How low can the lattice energy of rigid-ion RbNaF₂ be, over all crystal structures?

Ions are modelled as classical hard spheres with central point charges: Rb⁺ of radius 1.5 Å, Na⁺ of radius 1 Å and F⁻ of radius 1.35 Å. Two ions that don't overlap have the energy Z_i Z_j/r, with r in Å, so the unit is e²/(4πε₀ Å), about 14.4 eV. The radii only define a model, which needn't reproduce a real compound. Bound E₀, the infimum of the Ewald energy per formula unit over all periodic arrangements with the composition RbNaF₂, at any density and with any cell.

Bounds are rounded outwards (lower ones down, upper ones up), and the separate crystals' energies up. Gaps come from the printed bounds, as does the final percentage saved, which is rounded up.

Onsager spreads each charge over its ion's surface. By Newton's theorem no pair energy changes, and the total with the self-energies Z²/(2R) is a nonnegative field energy. So E₀ ≥ −(1/1.5 + 1/1 + 2/1.35)/2 ≈ −(0.6667 + 1 + 1.4815)/2 ≥ −1.575. Shells of like sign may overlap, since that only lowers their repulsion. So the cations' shells can grow by δ if the anions' shrink by δ. The best δ solves 1/(1.5 + δ)² + 1/(1 + δ)² = 2/(1.35 − δ)², and δ = 0.08 gives E₀ ≥ −(1/1.58 + 1/1.08 + 2/1.27)/2 ≈ −(0.6329 + 0.9259 + 1.5748)/2 ≥ −1.567.

The contact distances are Rb–Rb 3, Rb–Na 2.5, Rb–F 2.85, Na–Na 2, Na–F 2.35, F–F 2.7, and the radius ratios are 1.11 and 0.74. Each structure type (or its antitype) below has its free parameters tuned within a range and is shrunk until ions touch. Only the nearest shells are listed.
type | F around Rb | F around Na | touching, to 0.5% | volume (Å³) | E, at most
α-NaFeO₂ (c/a = 5.23) | 6 at 2.85, 2 at 4.26 | 6 at 2.36, 6 at 4.28 | Rb–F, Na–F | 68.8 | −1.3175
γ-LiFeO₂ (c/a = 1.83) | 6 at 2.85, 8 at 4.65 | 2 at 2.35, 4 at 2.85 | Rb–F, Na–F | 83.8 | −1.2781
chalcopyrite (c/a = 1.5) | 4 at 2.85, 4 at 4.15 | 4 at 2.35, 4 at 4.46 | Rb–F, Na–F | 101 | −1.2722
The first is R-3m (hexagonal axes) with a = 3.571 and c/a = 5.232, Rb at (0, 0, 0), Na at (0, 0, 1/2), F at (0, 0, 0.228). Separate crystals, RbF (CsCl type, −0.61848) + NaF (CsCl type, −0.75007), give −1.3685, which is lower.
The α-NaFeO₂ type lies 0.2495 above the better smearing bound. No shells overlap in it, so all of that is field energy.

More generally, replace each pair energy by a smooth h_ij(r) that is no larger beyond contact. If the matrix of Fourier transforms ĥ_ij(k) is positive semidefinite, the sum of h over all pairs and self-pairs is a sum of squares over k, so E₀ ≥ −[h_RbRb(0) + h_NaNa(0) + 2h_FF(0)]/2. A semidefinite program takes h_ij as a Gaussian-smoothed pair energy plus a polynomial in r² times a Gaussian, and interval arithmetic verifies it. Its dual is the relaxed optimum, a set of neighbour shells (uncertified, and counted only above 0.02 neighbours) that no crystal need have. Gaps are relative to the best lattice energy found.
method | F touching Rb | F touching Na | h_RbRb(0), h_NaNa(0), h_FF(0) | lower bound | gap | seconds (per Gaussian width)
ionic radii | – | – | 0.667, 1.000, 0.741 | −1.575 | 15% | –
shifted radii | – | – | 0.633, 0.926, 0.787 | −1.567 | 15% | –
degree 3 | 7.09 | 9.91 | 0.5936, 0.8261, 0.7269 | −1.4368 | 5.0% | 0.3
degree 7 | 6.25 | 8.73 | 0.56612, 0.81844, 0.71083 | −1.4032 | 2.5% | 0.5
degree 15 | 6.12 | 8.55 | 0.5639, 0.8194, 0.7084 | −1.4001 | 2.3% | 1.2
degree 23 | 6.13 | 8.55 | 0.56384, 0.81919, 0.70841 | −1.4000 | 2.3% | 2.9
So −1.4000 ≤ E₀ ≤ −1.3685.

nearest shells | relaxed optimum | α-NaFeO₂ type
Rb around Rb | 7.1 at 5.51, 8.58 at 6.72 | 6 at 3.57, 6 at 6.18
Na around Rb | 6.86 at 3.46, 5.48 at 4.94 | 6 at 3.73, 6 at 5.17
F around Rb | 6.13 at 2.85, 17.1 at 5.18 | 6 at 2.85, 2 at 4.26
Na around Na | 5.69 at 2.83, 11.5 at 4.37 | 6 at 3.57, 6 at 6.18
F around Na | 8.55 at 2.35, 24 at 4.57 | 6 at 2.36, 6 at 4.28
F around F | 10.5 at 3.28, 11.1 at 4.78 | 3 at 3.08, 6 at 3.57
Without the hard cores between like charges, the gap grows by less than a hundredth of itself.

So forming RbNaF₂ from the separate crystals above can save at most 2.4% of their lattice energy.